Two strictly correlated dipoles in a dome-shaped dot with a dome-shaped core

In the continuous plane, two dipoles have a density ρ that is the sum of a part ∝ (1 − r²/4)^(3/2) for r < 2, holding 1, and a part ∝ (1 − r²/100) for r < 10, holding 1. Pairs at distance d repel with w = 1/d³. V is the least mean repulsion of any plan, a joint distribution of the two positions with density ρ.

Bounds on the repulsion are rounded outwards (lower ones down, upper ones up). Gaps come from the printed numbers.

The distance is at most r₁ + r₂, with equality on opposite sides of the centre. Its mean is therefore at most ∫rρ ≈ 1·0.9817 + 1·(16/3) ≈ 6.315, and as w is falling and convex, V ≥ w(∫rρ) ≥ 0.00397. Convexity also makes it best to match small radii with large ones, since swapping partners brings two distances closer together whenever one pair has both larger radii. With N(r) the mean number within r, the optimal plan has N(r₁) = t and N(r₂) = 2 − t, for t uniform in (0, 1). The two radii meet at r = 1.66.

To bound its energy, cut t into K equal slices. Since w is convex, a pair's mean repulsion in a slice is at least w at its mean distance (Jensen), and at most the chord of w there, drawn across all distances that the positions' ranges allow (w at the least, if they are unbounded). For K = 5, with the chords from unrounded radii:
t | inner radius | outer radius | mean distance | repulsion ≥ | ≤
0 to 0.2 | 0 to 0.574 | 7.43 to 10.0 | 0.378 + 8.35 | 0.00150 | 0.00178
0.2 to 0.4 | 0.574 to 0.842 | 6.06 to 7.43 | 0.713 + 6.73 | 0.00242 | 0.00261
0.4 to 0.6 | 0.842 to 1.08 | 4.75 to 6.06 | 0.961 + 5.41 | 0.00386 | 0.00423
0.6 to 0.8 | 1.08 to 1.33 | 3.25 to 4.75 | 1.200 + 4.027 | 0.00700 | 0.00828
0.8 to 1 | 1.33 to 1.66 | 1.66 to 3.25 | 1.4778 + 2.3208 | 0.01824 | 0.02527

Averaging over the slices, with the last upper bound standing for V in gap/V:
K | V ≥ | V ≤ | gap/V | time
1 | 0.00397 | 0.11731 | 1633% | <0.01 s
2 | 0.00548 | 0.01665 | 161% | <0.01 s
5 | 0.006604 | 0.008434 | 26% | 0.01 s
20 | 0.006920 | 0.007040 | 1.7% | 0.03 s
100 | 0.0069388 | 0.0069438 | 0.072% | 0.1 s
500 | 0.006939555 | 0.006939757 | 0.0029% | 0.7 s

The dual certificate is the Kantorovich potential u, with u′(r) = w′(r + f), where f is the partner's radius, and u(∞) = 0. Then u(r₁) + u(r₂) − w(d) is greatest on the plan, where it equals 0.04286, so V = ∫ρu − 0.04286. Uncertified values:
r | N(r) | f | w(r + f) | u(r) | u(f)
0.12 | 0.009 | 9.51 | 0.00112 | 0.04282 | 0.00116
0.28 | 0.050 | 8.81 | 0.00133 | 0.04276 | 0.00143
0.49 | 0.148 | 7.84 | 0.00173 | 0.04265 | 0.00194
0.72 | 0.304 | 6.70 | 0.00245 | 0.04247 | 0.00284
0.9 | 0.448 | 5.75 | 0.00340 | 0.04224 | 0.00402
1.1 | 0.618 | 4.626 | 0.00533 | 0.04183 | 0.00635
1.3 | 0.780 | 3.417 | 0.00953 | 0.04100 | 0.01138
1.5 | 0.918 | 2.048 | 0.02239 | 0.03885 | 0.02641
1.8 | 1.048 | 1.5598 | 0.02637 | 0.03169 | 0.03754
4 | 1.294 | 1.206 | 0.00709 | 0.00848 | 0.04147
6.1 | 1.606 | 0.835 | 0.00300 | 0.00352 | 0.04234
7.8 | 1.847 | 0.499 | 0.00175 | 0.00197 | 0.04264